Temple's bound with a proved gap for a 12-site piece of the triangular lattice in the Hubbard model

The sites, with one orbital each, lie on a triangular grid:

       1
 2   3   4   5
   6       7   8
     9  10  11  12

The 19 nearest-neighbour bonds are 2–3–4–5, 7–8, 9–10–11–12, 1–3, 1–4, 2–6, 3–6, 4–7, 5–7, 5–8, 6–9, 7–10, 7–11, 8–11 and 8–12. The Hamiltonian is H = −t Σ hᵢⱼ + U Σ nᵢ↑nᵢ↓, where hᵢⱼ = Σσ (c†ᵢσ cⱼσ + h.c.) hops along a bond. Here t = 1 and U = 4, so energies are in units of t.

With five electrons and total spin 1/2, this finite lattice model has 8,580 multiplets, with energies E₀ ≤ E₁ ≤ …. We bound E₀ from both sides, using only products of the Hamiltonian with vectors.

Bounds are rounded outwards: lower ones (including Temple's ρ) down, and upper ones (the mean energies) up. Differences and percentages come from the printed numbers.

Temple's inequality says that a state with mean energy m and variance σ² gives E₀ ≥ m − σ²/(ρ − m), provided that m < ρ ≤ E₁. It follows from ⟨(H − E₀)(H − ρ)⟩ ≥ 0. A Ritz value for E₁ is an upper bound, so it can't serve as ρ. But the repulsion is positive, so no level Eⱼ falls as U grows, and at U = 0 all are known. The one-electron levels are −3.5631, −2.5513, −1.6615, −0.9777, −0.4833, 0.0958, 1, 1.1384, 1.4907, 1.5834, 1.7466 and 2.1819. Listing their occupations from the lowest up, the free doublets begin:

level | occupations | energy
E₀ | 221 | −13.8903
E₁ | 2201 | −13.2065
E₂ | 212 | −13.0005
E₃ | 22001 | −12.7121
E₄–E₅ | 2111 | −12.3167
E₆ | 220001 | −12.1330

The free E₁ gives ρ = −13.207, but at U = 4 the best trial state has m = −12.4348406, which is above it. So start from E₆ ≥ −12.133 and raise U in steps, with the start and the steps planned from the numerical low spectrum up to the final U. Eⱼ ≥ x means that at most j levels lie below x, so finding i of them in a window under x leaves at most j − i below the window, there and at all larger U. Residuals verify each value to 10⁻⁴ (0.3 s in all, without the planning).

U | known | eigenvalues found below that | conclusion
0.3 | E₆ ≥ −12.133 | −12.1575, −12.1721 | E₄ ≥ −12.173
1.05 | E₄ ≥ −12.173 | −12.1888 | E₃ ≥ −12.189
1.95 | E₃ ≥ −12.189 | −12.2008 | E₂ ≥ −12.201
2.3 | E₂ ≥ −12.201 | −12.2324 | E₁ ≥ −12.233

So ρ = −12.233 is valid at U = 4, whereas such a chain from E₃ or E₄ is estimated to end near −12.74 or −12.35. The trial states are Lanczos vectors grown from the free ground doublet, which has Σ⟨nᵢ↑nᵢ↓⟩ = 0.02555 + 0.03044 + 0.11485 + 0.06830 + 0.02598 + 0.06325 + 0.06775 + 0.04810 + 0.00666 + 0.01967 + 0.05929 + 0.00878 = 0.53862, and so m ≈ −13.8903 + 4×0.53862. The tridiagonal matrix begins with −11.74, −2.39, 1.74, −0.26, −1.31 on its diagonal and 2.46, 3.34, 7.15, 4.93 beside it. Lehmann's bound is Temple's for the vector of the same Krylov space that makes it highest. Widths are shares of the 0.700 that m gains in all.

Lanczos steps | m ≥ E₀ | σ² | ρ − m | Temple | width | Lehmann | width
0 | −11.735 | 6.05 | −0.498 | no bound | – | no bound | –
1 | −12.343 | 0.643 | 0.110 | −18.2 | 837% | −17.9 | 794%
2 | −12.392 | 0.190 | 0.159 | −13.59 | 171% | −13.31 | 131%
3 | −12.415 | 0.0665 | 0.182 | −12.79 | 54% | −12.67 | 36%
4 | −12.423 | 0.0323 | 0.190 | −12.60 | 25% | −12.522 | 14%
6 | −12.430 | 0.0156 | 0.197 | −12.510 | 11% | −12.459 | 4.1%
8 | −12.4331 | 0.00699 | 0.2001 | −12.469 | 5.1% | −12.445 | 1.7%
10 | −12.4344 | 0.00192 | 0.2014 | −12.4440 | 1.4% | −12.4382 | 0.54%
12 | −12.43474 | 0.000503 | 0.20174 | −12.4373 | 0.37% | −12.4359 | 0.17%
15 | −12.434833 | 0.000040 | 0.201833 | −12.43504 | 0.030% | −12.43495 | 0.017%
20 | −12.4348406 | 0.0000010 | 0.2018406 | −12.434846 | 0.00077% | −12.434843 | 0.00034%

Taking E₀ ≈ −12.4348406, after four steps the upper bound is off by 0.012 and Temple's by 0.17. The inequality allows the admixed states to sit at ρ, 0.202 above E₀, while their typical excitation energy σ²/(m − E₀) is 0.0323/0.012 ≈ 2.7. The numerical E₁ ≈ −11.773 in place of ρ would narrow Temple's last bracket by a factor of 3.28. Temple's last bound is −12.434846, and Lehmann's best gives −12.434843 ≤ E₀ ≤ −12.4348406. This doublet is nondegenerate, with the next at least 0.2018406 higher.